Free energy of the Ising ferromagnet on the close-packed triangular bilayer

The infinite close-packed triangular bilayer has sites A and B in each cell (x,y). The bonds are A–A(1,0), A–A(0,1), A–A(1,−1), A–B, A–B(−1,0), A–B(0,−1), B–B(1,0), B–B(0,1), B–B(1,−1) and their translates, where a bare letter means cell 0. Each site has a spin + or −, and δᵢⱼ is 1 for equal spins and 0 otherwise. The Boltzmann weight has a factor (6/5)^δᵢⱼ for each bond. Up to a shift of the energy's zero, that is H = −ΣJσᵢσⱼ with βJ = 0.091. Z sums these weights on a box of N sites with free boundaries. Bound p = lim (ln Z)/N, which is −βf per site.

Bounds are rounded outwards (lower ones down, upper ones up). Gaps and percentages come from the printed numbers.

The best product state found is uniform. By Gibbs–Bogoliubov, p is at least any state's entropy plus its mean log weight, here ln 2 + (9/4) ln(6/5), so p ≥ 1.1033.

Order the sites by y, then x, then letter, and write the weight as a product of one factor W per site, which depends on that site and on a few earlier ones, its shield. Summing over the last site turns its W into a number R(shield), and so on backwards, so each site multiplies Z by between min R and max R. Moving a positive factor from some sites in one W to their translates in another leaves p unchanged, and can make R more even. Each site is numbered 0, and its shield 1, 2, … is the first k of its list, but always includes those before the semicolon, with which it interacts.
A: B(−1,0), A(−1,0), A(1,−1), B(0,−1), A(0,−1); B(1,−1), A(2,−1), B(2,−1), B(−2,0), A(3,−1), A(−2,0), B(3,−1)
B: A, B(−1,0), B(1,−1), B(0,−1); B(2,−1), A(2,−1), A(1,−1), A(3,−1), A(−1,0), B(3,−1), B(−2,0), A(4,−1)
Shield states are listed up to reversing all spins.

With nothing moved, only the sites that interact with site 0 matter.
A: W = (6/5)^(δ₀₁ + δ₀₂ + δ₀₃ + δ₀₄ + δ₀₅), so R(+++++) = 2.488 + 1 = 3.488, R(++++−) = R(+++−+) = R(++−++) = R(+−+++) = R(+−−−−) = 2.074 + 1.200 = 3.274, and otherwise R = 3.168.
B: W = (6/5)^(δ₀₁ + δ₀₂ + δ₀₃ + δ₀₄), so R(++++) = 1296/625 + 1 = 1921/625, R(++−−) = R(+−+−) = R(+−−+) = 2×36/25 = 72/25, and otherwise R = 366/125.
Hence, rounding outwards, 3.168 × 72/25 ≤ e^(2p) ≤ 3.489 × 1921/625, and 1.105 ≤ p ≤ 1.187.

At k = 4, move factors from 1,2 of A to 0,1 of B; 1,4 of A to 0,3 of B; 4,5 of A to 0,1 of B; 1,4 of B to 0,4 of A; 2,4 of B to 0,3 of B and 3,4 of B to 0,2 of B.
A: W = (6/5)^(δ₀₁ + δ₀₂ + δ₀₃ + δ₀₄ + δ₀₅) · (29/30)^(δ₁₂ + δ₄₅) · (27/28)^δ₁₄ · (42/41)^δ₀₄, so R(+++++) = 3.198, R(++++−) = R(+−+++) = 3.099, R(+++−+) = 3.193, R(+++−−) = 2.993, R(++−++) = 2.995, R(++−+−) = R(+−−++) = 1.650 + 1.342 = 2.992, R(++−−+) = 3.096, R(++−−−) = 3.000, R(+−++−) = 3.095, R(+−+−+) = 3.203, R(+−+−−) = 3.103, R(+−−+−) = 3.089, R(+−−−+) = 3.210, R(+−−−−) = 1.160 + 2.053 = 3.213.
B: W = (6/5)^(δ₀₁ + δ₀₂ + δ₀₃ + δ₀₄) · (30/29)^(2δ₀₁) · (28/27)^δ₀₃ · (41/42)^δ₁₄ · (49/48)^(δ₀₃ − δ₂₄) · (44/43)^(δ₀₂ − δ₃₄), so R(++++) = 3.181, R(+++−) = 2.003 + 1.200 = 3.203, R(++−+) = 3.024, R(++−−) = 3.031, R(+−++) = 3.039, R(+−+−) = 3.042, R(+−−+) = 3.027, R(+−−−) = 1.229 + 1.792 = 3.021.
Hence, rounding outwards, 2.992 × 3.021 ≤ e^(2p) ≤ 3.214 × 3.204, and 1.100 ≤ p ≤ 1.166.

Next, arbitrary moved factors are optimized for each side separately, the lower one by a local search. The upper bound is then the Markov entropy decomposition, which replaces the entropy per site by that of a site given its shield. Gaps are relative to Δ = p − 1.1034, the gain over uniformly random states, which is 0.0242 at the midpoint of the best bounds.
k | shield states | p ≥ | p ≤ | gap/Δ | time
4 | 24 | 1.110 | 1.147 | 153% | 0.06 s
5 | 32 | 1.110 | 1.146 | 149% | 0.07 s
6 | 64 | 1.116 | 1.139 | 95% | 0.07 s
7 | 128 | 1.1238 | 1.1313 | 31% | 0.09 s
8 | 256 | 1.1247 | 1.1304 | 24% | 0.1 s
9 | 512 | 1.1256 | 1.1295 | 16% | 0.2 s
10 | 1,024 | 1.1261 | 1.1292 | 13% | 0.4 s
11 | 2,048 | 1.1268 | 1.1283 | 6.2% | 3 s
12 | 4,096 | 1.1270 | 1.1281 | 4.5% | 9 s

Adding A(2,−1) for A and A(1,−1) for B at k = 7 divides the gap by 3.1, while adding B(2,−1) for B at k = 5 removes 2.7% of it. The Bethe approximation, 1.1220, lies 21% of Δ below the best lower bound. At k = 9, the upper bound is 1.187 with nothing moved, no better with one-site factors, 1.1300 with pairs, no better with triples and 1.1295 with four-site factors, as with all factors.

The local distribution that attains the k = 12 upper bound has, uncertified, ⟨δᵢⱼ⟩ = 0.572, against 0.500 in the product state. With the weight (6/5)^(δᵢⱼ) changed to w^(δᵢⱼ), w = 8/7 gives p ≤ 1.0057 and w = 63/50 gives p ≤ 1.2580. As p is convex in ln w, with slope (9/2)⟨δᵢⱼ⟩, chords to p ≥ 1.1270 prove 0.552 ≤ ⟨δᵢⱼ⟩ ≤ 0.597, averaged over bonds. For the entropy s = p − (9/2)⟨δᵢⱼ⟩ ln(6/5) that means 0.637 ≤ s ≤ 0.676, out of ln 2 = 0.693.